Particular solutions in a convex heptagon

The vertices are A(0, 0), B(4, 0), C(8, 1), D(9, 2), E(6, 6), F(4, 6) and G(0, 2), anticlockwise. Enclose the lowest eigenvalues of the continuum −∇² with hard walls.

Bounds are rounded outwards (lower ones down, upper ones up), and the relative error ε is rounded up.

In polar coordinates about a corner, with θ = 0 on the next side and continuous across the polygon, write [ν] = J_ν(0.765r) sin νθ. If ν is a multiple of 180°/angle, this vanishes on both adjacent sides. The sum u of the terms below solves −∇²u = 0.765²u exactly, and is fitted to be small on the walls. Every fit starts from an accurate finite-element estimate of the level.

corner | angle | terms | r, θ at (4.5, 3) | value there
A | 90° | −7.03[2] − 5.32[4] | 5.408, 33.7° | −3.2671
B | 165.96° | 1.48[1.085] − 2.59[2.169] − 3.58[3.254] | 3.041, 66.5° | 0.4960
C | 149.04° | 0.49[1.208] − 0.34[2.416] + 5.53[3.623] | 4.031, 105.3° | 0.7026
D | 98.13° | 1.97[1.834] − 3.7[3.669] | 4.610, 40.6° | 0.3132
E | 126.87° | 2.65[1.419] − 1.07[2.838] | 3.354, 63.4° | 1.3937
F | 135° | 1.09[4/3] − 3.39[8/3] + 2.47[4] | 3.041, 54.5° | −0.0159
G | 135° | 0.14[4/3] − 3.07[8/3] | 4.610, 102.5° | 1.3738

side | u at its midpoint, corner by corner | proved bound on its size along the side
AB | 0.6515 + 1.0101 − 0.8715 − 0.2730 − 0.5215 = −0.0044 | 0.012
BC | −0.8378 + 0.9343 + 0.5956 − 1.0795 + 0.3941 = 0.0067 | 0.014
CD | −0.1151 − 0.4981 + 0.2653 + 0.7599 − 0.4029 = 0.0091 | 0.0094
DE | 0.4455 − 2.3566 + 0.0117 + 1.9120 + 0.0005 = 0.0131 | 0.016
EF | 2.3255 + 0.2095 − 2.2271 − 0.5870 + 0.2777 = −0.0014 | 0.0093
FG | −1.6472 + 1.6415 + 1.1669 − 1.3149 + 0.1542 = 0.0005 | 0.0093
GA | 0.0192 + 1.0890 − 0.3713 − 0.7919 + 0.0630 = 0.0080 | 0.0098

On the disc of radius 2.45 about (4.5, 3), the angular mean of u is 0.996 J₀(0.765r), whose square integrates to 0.996²π×2.45²(J₀² + J₁²), with J₀ = 0.297 and J₁ = 0.582 at the rim. So ‖u‖ ≥ 2.82. Then ε = (wall maximum)√area/‖u‖ ≤ 0.016√36.5/2.82 ≤ 0.035, and Moler–Payne puts a level between 0.765²/(1 ± ε), in [0.565, 0.607]. It is λ₁, since finite elements prove λ₂ ≥ 1.18. Longer sums, with the wavenumber refitted, give:

terms | relative error ε | lower | upper | time
24 | 0.0045 | 0.5834 | 0.5888 | 0.4 s
32 | 0.00030 | 0.58591 | 0.58627 | 0.5 s
40 | 2.4×10⁻⁵ | 0.586079 | 0.586108 | 0.5 s
48 | 3.7×10⁻⁶ | 0.5860915 | 0.5860959 | 0.6 s

With one corner left out and all 40 terms placed at the others, ε is 0.019 without B (ν = 1.085), 0.014 without F (ν = 4/3), 0.012 without E (ν = 1.419), 0.0079 without C (ν = 1.208), 0.0079 without G (ν = 4/3), 0.00062 without D (ν = 1.834) and 6.2×10⁻⁵ without A (ν = 2).

Higher levels are enclosed in the same way, and numbered by finite-element bounds on their neighbours.

level | the one before ≤ | the next ≥ | ε, 48 terms | enclosure
2 | 0.587 | 1.61 | 8.2×10⁻⁶ | 1.192902 to 1.192923
3 | 1.20 | 2.00 | 1.5×10⁻⁵ | 1.629315 to 1.629364
4 | 1.63 | 2.52 | 3.1×10⁻⁵ | 2.03051 to 2.03065